Density-matrix bounds for CAs as its bond stretches, (9e, 8o)

The bond length is set to r = 1.4, 1.67, 2, 2.4, 2.8, 3.3 and 4.2 Å. At each point H is the Coulomb Hamiltonian of 9 electrons in the 8 natural orbitals of a ²A₁ CASSCF/cc-pVDZ solution, with 15 inner orbitals (8 a₁, 1 a₂, 3 b₁, 3 b₂) kept full. The orbitals are instead those of ²B₂ at 2.4, 2.8, 3.3 and 4.2 Å. This finite model is defined by its integrals in double precision, and its lower bounds say nothing about the continuum.

Orbitals at 1.67 Å (C2v labels; main atomic weights):
1 (a₁): σ; As 4s 72%, C 2s 15%
2 (a₁): σ; C 2s 43%, As 4p 42%
3 (b₁), 4 (b₂): π; As 4p 52%, C 2p 47%
5 (a₁): σ on C; C 2p 64%, C 2s 23%
6 (b₁), 7 (b₂): π*; C 2p 53%, As 4p 47%
8 (a₁): σ*; As 4p 45%, C 2p 22%, C 2s 17%

E(r) is H's lowest doublet eigenvalue, in millihartree (mEh) from −2271.873 hartree. The correlation energy will mean its depth below Φ, the high-spin determinant of these orbitals with most weight in that state. How do the lower bounds hold up along this path, and what do they prove about its shape?

Energy bounds are rounded outwards (lower ones down, upper ones up). The gaps and percentages that follow come from the printed numbers.

⟨H⟩ is linear in the one- and two-electron density matrices (the moments), so its minimum under conditions that every state obeys is a lower bound, here certified in interval arithmetic. The minimizing moments are called the optimum. With annihilators a, occupations n = a†a and their total N, ⟨B†B⟩ ≥ 0 for any linear combination B of monomials aa (D), a†a† (Q) or a†a (G). For aaa (T1) or a†aa (T2), the three-electron terms cancel in ⟨B†B + BB†⟩ ≥ 0. With S_z = S = 1/2, the sum rules are ⟨X(N↑ − 5)⟩ = ⟨X(N↓ − 4)⟩ = ⟨XS₊⟩ = 0 for X = 1 or a†a.

Full CI gives the trial state Ψ, which is numerically exact, so the gaps below are the lower bounds' own slack.
r | state | natural occupations | weight of Φ | correlation energy | E ≤
1.4 Å | ²A₁ | 1.99 1.97 1.93 1.93 1.01 0.08 0.08 0.02 | 0.90 | 105 | −20.060
1.67 Å | ²A₁ | 1.99 1.96 1.88 1.88 1.01 0.13 0.13 0.03 | 0.85 | 136 | −135.824
2 Å | ²A₁ | 1.99 1.94 1.79 1.79 1.01 0.22 0.22 0.05 | 0.75 | 177 | −100.15
2.4 Å | ²B₂ | 1.99 1.95 1.85 1.62 0.97 0.38 0.14 0.08 | 0.69 | 168 | −37.93
2.8 Å | ²B₂ | 2.00 1.95 1.64 1.27 1.00 0.73 0.36 0.05 | 0.42 | 225 | −8.268
3.3 Å | ²B₂ | 2.00 1.95 1.35 1.09 1.00 0.91 0.65 0.05 | 0.23 | 301 | 2.285
4.2 Å | ²B₂ | 2.00 1.95 1.11 1.02 1.00 0.98 0.89 0.05 | 0.15 | 391 | 5.306
At 2.8 Å, 3.3 Å and 4.2 Å, Φ is a poor reference. It may lie well above the Hartree–Fock determinant, which would make the relative gaps there look smaller.

Lower bounds, with each gap as a share of the correlation energy:
r | DQ | DQG | DQG+T1 | DQG+T1+T2
1.4 Å | −664 (613%) | −36.02 (15%) | −27.48 (7.1%) | −20.879 (0.78%)
1.67 Å | −1024 (653%) | −158.0 (16%) | −147.43 (8.5%) | −137.423 (1.2%)
2 Å | −1316 (687%) | −134.2 (19%) | −119.76 (11%) | −103.72 (2.0%)
2.4 Å | −1576 (916%) | −75.1 (22%) | −60.2 (13%) | −42.05 (2.5%)
2.8 Å | −1779 (787%) | −31.2 (10%) | −21.03 (5.7%) | −10.118 (0.82%)
3.3 Å | −1972 (656%) | −12.69 (5.0%) | −4.96 (2.4%) | 1.821 (0.15%)
4.2 Å | −2214 (568%) | −5.28 (2.7%) | 0.21 (1.3%) | 5.268 (0.0097%)
mean seconds | 0.5 | 0.7 | 1.5 | 9.8

Next is the DQG optimum, uncertified. An eigenvalue is the least value of a condition's mean square over B with coefficients of norm 1 (– if above −10⁻⁵). At 2 Å, 2.4 Å, 2.8 Å, 3.3 Å and 4.2 Å another doublet is so close that the optimum may resemble a mixture of states.
r | DQG gap | largest difference from Ψ's occupations | T1 eigenvalue | T2 eigenvalue | gap closed by T1
1.4 Å | 15.96 | 0.017 | −0.012 | −0.020 | 54%
1.67 Å | 22.176 | 0.053 | −0.020 | −0.028 | 48%
2 Å | 34.05 | 0.30 | −0.036 | −0.047 | 42%
2.4 Å | 37.17 | 0.26 | −0.045 | −0.054 | 40%
2.8 Å | 22.932 | 0.24 | −0.044 | −0.068 | 44%
3.3 Å | 14.975 | 0.18 | −0.052 | −0.082 | 52%
4.2 Å | 10.586 | 0.12 | −0.045 | −0.070 | 52%

At 1.67 Å, Ψ has the leading weights |22221000⟩ 0.846, |22111110⟩ 0.025, |22021200⟩ 0.024 (digits are occupations of that point's natural orbitals, in order). The DQG optimum violates T1, for example on orbitals 2 [σ], 5 [σ on C] and 6 [π*]. Take B₁ = a₆↓a₅↓a₂↑ and B₂ = a₆↓a₅↓a₅↑ (braces are anticommutators).
rounded mean of | Ψ | DQG
{B₁†, B₁} = n₂↑n₅↓n₆↓ + (1−n₂↑)(1−n₅↓)(1−n₆↓) = 1 − n₂↑ − n₅↓ − n₆↓ + n₂↑n₅↓ + n₂↑n₆↓ + n₅↓n₆↓ | 0.010 | 0.006
{B₂†, B₂} = n₅↑n₅↓n₆↓ + (1−n₅↑)(1−n₅↓)(1−n₆↓) | 0.007 | 0.003
{B₁†, B₂} = [n₅↓n₆↓ − (1−n₅↓)(1−n₆↓)]a†₂↑a₅↑ = −(1 − n₅↓ − n₆↓)a†₂↑a₅↑ | 0.002 | 0.011
In the last column the cross term's size exceeds the Cauchy–Schwarz limit √(0.006×0.003) = 0.004. For B = B₁ − B₂, ⟨B†B + BB†⟩ = 0.006 + 0.003 − 2×0.011 = −0.013, against 0.013 in Ψ. Alone, this 2×2 block gains next to nothing.

That optimum also violates T2, for example on orbitals 4 [π] and 6, 7 [π*]. For B = a†₆↑a₇↓a₄↓, {B†, B} = n₄↓(1−n₆↑)n₇↓ + (1−n₄↓)n₆↑(1−n₇↓) = n₆↑ − n₄↓n₆↑ + n₄↓n₇↓ − n₆↑n₇↓ has the mean 0.005 in Ψ, but −0.006 in that optimum. Alone, this inequality gains next to nothing.

At 2.4 Å, where the DQG gap is largest in mEh, Ψ has the leading weights |22221000⟩ 0.692, |22201200⟩ 0.110, |22211100⟩ 0.055. The DQG optimum violates T1, for example on orbitals 4 [π] and 6 [π*]. For B = a₆↑a₄↓a₄↑, {B†, B} = n₄↑n₄↓n₆↑ + (1−n₄↑)(1−n₄↓)(1−n₆↑) = 1 − n₄↑ − n₄↓ − n₆↑ + n₄↑n₄↓ + n₄↑n₆↑ + n₄↓n₆↑ has the mean 0.004 in Ψ, but −0.030 in that optimum. Alone, this inequality gains next to nothing.

That optimum also violates T2, for example on orbitals 4 [π], 5 [As 4pπ] and 8 [C 2pπ]. For B = a†₄↓a₈↑a₅↑, {B†, B} = (1−n₄↓)n₅↑n₈↑ + n₄↓(1−n₅↑)(1−n₈↑) = n₄↓ − n₄↓n₅↑ − n₄↓n₈↑ + n₅↑n₈↑ has the mean 0.010 in Ψ, but −0.017 in that optimum. Alone, this inequality gains next to nothing.

At 4.2 Å, Ψ has the leading weights |22111110⟩ 0.159, |22221000⟩ 0.147, |22201200⟩ 0.139. The DQG optimum violates T1, for example on orbitals 2 [C 2sσ], 7 [σ*] and 8 [C 2pπ]. For B = a₈↓a₇↓a₂↑, {B†, B} = n₂↑n₇↓n₈↓ + (1−n₂↑)(1−n₇↓)(1−n₈↓) = 1 − n₂↑ − n₇↓ − n₈↓ + n₂↑n₇↓ + n₂↑n₈↓ + n₇↓n₈↓ has the rounded mean 0.000 in Ψ, but −0.023 in that optimum. Alone, this inequality gains next to nothing.

One point's lower bound and another's upper bound enclose E(4.2 Å) − E(1.67 Å), which the trial energies put at 141.13.
conditions | at least | at most | width over that
DQG | −5.28 − (−135.824) = 130.544 | 5.306 − (−158.0) = 163.306 | 23%
DQG+T1 | 0.21 − (−135.824) = 136.034 | 5.306 − (−147.43) = 152.736 | 12%
DQG+T1+T2 | 5.268 − (−135.824) = 141.092 | 5.306 − (−137.423) = 142.729 | 1.2%
DQG proves that 1.67 Å is the lowest of these points in this orbital space, whereas DQ cannot rule out 1.4 Å, 2 Å, 2.4 Å, 2.8 Å, 3.3 Å or 4.2 Å.